The hyperfine ground state of a quantum dot with 114 nuclei

A spin 1/2, S₁, has H = Σ A S₁·I (model values, MHz) with 1 × ¹¹⁵In (I = 9/2, A = 50), 1 × ¹¹⁵In (I = 9/2, A = 20), 6 × ²⁷Al (I = 5/2, A = 10), 6 × ⁷⁵As (I = 3/2, A = 6), 50 × ⁷¹Ga (I = 3/2, A = 5) and 50 × ⁷⁵As (I = 3/2, A = 4). Bound the lowest energy E₀.

Bounds are rounded outwards (lower ones down, upper ones up), term by term in the sums for δ. Errors come from the printed bounds.

E₀ is at least the sum of the minima of H's parts, and for spins a ≤ b a dot product lies between −a(b+1) and ab. Nucleus by nucleus, E₀ ≥ −50×(1/2)×(9/2 + 1) − 20×(1/2)×(9/2 + 1) − 6×10×(1/2)×(5/2 + 1) − 6×6×(1/2)×(3/2 + 1) − 50×5×(1/2)×(3/2 + 1) − 50×4×(1/2)×(3/2 + 1) = −905.

Call the groups' total spins S₂ to S₇. A star of bonds has no sign problem, so by Perron–Frobenius the ground state has each at its largest size, K = 9/2 for S₂, 9/2 for S₃, 6×5/2 = 15 for S₄, 6×3/2 = 9 for S₅, 50×3/2 = 75 for S₆ and 50×3/2 = 75 for S₇. Lieb–Mattis gives its total spin, S = |9/2 + 9/2 + 15 + 9 + 75 + 75 − 1/2| = 365/2. The collinear state gives E₀ ≤ −(1/2)×(50×9/2 + 20×9/2 + 10×15 + 6×9 + 5×75 + 4×75) = −597, and group by group E₀ ≥ −50×(1/2)×(9/2 + 1) − 20×(1/2)×(9/2 + 1) − 10×(1/2)×(15 + 1) − 6×(1/2)×(9 + 1) − 5×(1/2)×(75 + 1) − 4×(1/2)×(75 + 1) = −644.5.

Slice the couplings into nested layers, each with one coupling to a sum of spins S(…):
  30 S₁·S₂ ≥ −30×(1/2)×(9/2 + 1) = −82.5
  10 S₁·S(2,3) ≥ −10×(1/2)×(9 + 1) = −50
  4 S₁·S(2,3,4) ≥ −4×(1/2)×(24 + 1) = −50
  S₁·S(2,3,4,5) ≥ −1×(1/2)×(33 + 1) = −17
  S₁·S(2…6) ≥ −1×(1/2)×(108 + 1) = −54.5
  4 S₁·S(2…7) ≥ −4×(1/2)×(183 + 1) = −368
So E₀ ≥ −622.

For spin 1/2 and A > 0 the ground state has every group up and the central spin down, mixed with single flip-flops. Its energy is −ΣAK/2 − δ, where the secular equation reads δ = Σ A²K/(2ΣAK + 2δ − A). Here 2ΣAK = 2388 and A²K = 50²×9/2 = 11250, 20²×9/2 = 1800, 10²×15 = 1500, 6²×9 = 324, 5²×75 = 1875, 4²×75 = 1200. The right side falls with δ, so upper and lower bounds alternate, starting from half the largest A:
  δ ≤ 25 gives δ ≥ 11250/2388 + 1800/2418 + 1500/2428 + 324/2432 + 1875/2433 + 1200/2434 ≥ 4.711 + 0.744 + 0.617 + 0.133 + 0.77 + 0.493 = 7.468
  δ ≥ 7.468 gives δ ≤ 11250/2352.936 + 1800/2382.936 + 1500/2392.936 + 324/2396.936 + 1875/2397.936 + 1200/2398.936 ≤ 4.782 + 0.756 + 0.627 + 0.136 + 0.782 + 0.501 = 7.584
  δ ≤ 7.584 gives δ ≥ 11250/2353.168 + 1800/2383.168 + 1500/2393.168 + 324/2397.168 + 1875/2398.168 + 1200/2399.168 ≥ 4.7807 + 0.7552 + 0.6267 + 0.1351 + 0.7818 + 0.5001 = 7.5796
  δ ≥ 7.5796 gives δ ≤ 11250/2353.1592 + 1800/2383.1592 + 1500/2393.1592 + 324/2397.1592 + 1875/2398.1592 + 1200/2399.1592 ≤ 4.7809 + 0.7553 + 0.6268 + 0.1352 + 0.7819 + 0.5002 = 7.5803
So E₀ ≥ −(2388/4 + 7.5803) = −604.5803, and E₀ ≤ −604.5796.

From above, couple spins of sizes a and b to c (a ⊗ b → c), step by step. In a coupled state Sᵢ acts as gᵢS(X) (projection theorem), with g = 1 at first. Joining X to Y adds the energy G times the product S(X)·S(Y), where G = Σ A gᵢgⱼ over the bonds between them:
  Align S(2…7) to 183: g = 3/122 for spin 9/2, 3/61 for spin 9, 5/61 for spin 15 and 25/61 for spin 75.
  S₁ with S(2…7), 1/2 ⊗ 183 → 365/2: product (33488.75 − 0.75 − 33672)/2 = −92, G = 50×(3/122) + 20×(3/122) + 10×(5/61) + 6×(3/61) + 5×(25/61) + 4×(25/61) = 398/61, energy −36616/61.
So E₀ ≤ −36616/61, with S = 365/2.

Diagonalizing 7 states certifies −604.5801 ≤ E₀ ≤ −604.5800 MHz. Measured from the upper end, and relative to the 7.58 that it gains below the collinear state, the errors are 3963% for nuclei, 527% for groups, 230% for layers, <0.01% for δ's lower bound on E₀ and 57% for the coupled state. At total Sᶻ = 365/2, ⟨Sᶻ⟩ ≈ −0.494 for S₁, 4.496 for S₂, 4.499 for S₃, 14.999 for S₄, 9.000 for S₅, 74.999 for S₆ and 75.000 for S₇, which add up to it apart from rounding.